The Neumann gap of a polyomino of 17 squares

· A B · C · ·
· · D E F G H
I J K L M · ·
N O P Q · · ·

With ∂ψ/∂n = 0 on the boundary of these 17 unit squares, the continuum −∇² has λ₁ = 0. Bound λ₂. Does the Payne–Weinberger bound for convex regions survive?

Bounds are rounded outwards (lower ones down, upper ones up). Widths come from the printed bounds.

Let m be the mean of ψ on a square. Over adjacent pairs, Σ(m − m′)² ≤ ∫|∇ψ|², and the variance within the squares is at most ∫|∇ψ|²/π². Adding the variances between and within them gives 1/λ₂ ≤ 1/a + 1/π², where a is the gap of the squares' graph Laplacian.

Dropping EL, FM, NO, OP and PQ leaves a tree. Join every pair of squares by its path. By Cauchy–Schwarz, 17/a is at most the largest total length of the paths through one link.

link | smaller side | sizes | each side's summed distances to it | total length
DK | ABCDEFGH | 8, 9 | 16, 14 | 8×9 + 9×16 + 8×14 = 328
DE | CEFGH | 5, 12 | 8, 26 | 5×12 + 12×8 + 5×26 = 286
EF | CFGH | 4, 13 | 4, 38 | 4×13 + 13×4 + 4×38 = 256
JK | IJNO | 4, 13 | 4, 30 | 4×13 + 13×4 + 4×30 = 224
KL | LMQ | 3, 14 | 2, 33 | 3×14 + 14×2 + 3×33 = 169
FG | GH | 2, 15 | 1, 52 | 2×15 + 15×1 + 2×52 = 149
IJ | IN | 2, 15 | 1, 44 | 2×15 + 15×1 + 2×44 = 133
BD | AB | 2, 15 | 1, 36 | 2×15 + 15×1 + 2×36 = 117
GH | H | 1, 16 | 0, 67 | 16 + 67 = 83
IN | N | 1, 16 | 0, 59 | 16 + 59 = 75
CF | C | 1, 16 | 0, 54 | 16 + 54 = 70
AB | A | 1, 16 | 0, 51 | 16 + 51 = 67
LM | M | 1, 16 | 0, 48 | 16 + 48 = 64
LQ | Q | 1, 16 | 0, 48 | 16 + 48 = 64
JO | O | 1, 16 | 0, 46 | 16 + 46 = 62
KP | P | 1, 16 | 0, 37 | 16 + 37 = 53

So a ≥ 17/328 and λ₂ ≥ 0.0515. The full Laplacian has the diagonal (1, 2, 1, 3, 3, 4, 2, 1, 2, 3, 4, 4, 2, 2, 3, 3, 2). With 0.19 taken off it, the pivots are 0.810, 0.575, 0.810, 1.07, 1.88, 2.04, 1.32, 0.053, 1.81, 2.26, 1.16, −2.47, 11.1, 1.10, 0.808, 0.523, 0.010. Only L's is negative, so a > 0.19 and λ₂ ≥ 0.186. From above, try a bilinear ψ with these corner values:

  ·  −2  −2  −2  14  13   ·   ·
  ·  −2  −2   0   9  14  21  24
−16 −14  −7  −1   5  12  21  24
−16 −14  −9  −4   2   7   ·   ·
−16 −14 −10  −5  −3   ·   ·   ·

Summed from A to Q, ∫|∇ψ|² = (0 + 16 + 84 + 166 + 384 + 274 + 394 + 54 + 24 + 226 + 220 + 270 + 316 + 24 + 124 + 156 + 166)/6 = 483, ∫ψ² = (144 + 88 + 5658 + 304 + 570 + 3736 + 10600 + 18252 + 8112 + 4468 + 1102 + 144 + 1678 + 8112 + 5032 + 1842 + 304)/36 = 3897/2 and ∫ψ = −5/4. Without its mean, ψ gives λ₂ ≤ 0.248. On triangles of diameter h, Crouzeix–Raviart elements with Liu's correction, and conforming linear ones, give these lower and upper bounds:

h | edges | lower | upper | width/upper | time
1 | 115 | 0.203 | 0.249 | 18% | 10 ms
1/2 | 434 | 0.215 | 0.233 | 7.7% | 20 ms
1/4 | 1684 | 0.2201 | 0.2270 | 3.0% | 40 ms
1/8 | 6632 | 0.2221 | 0.2248 | 1.2% | 0.3 s (also bounding λ₃ to λ₆)

The farthest corners are 7 apart across and 3 in height. For a convex region, Payne and Weinberger would give λ₂ ≥ π²/58 = 0.170. Here it happens to hold, since λ₂ ≥ 0.2221.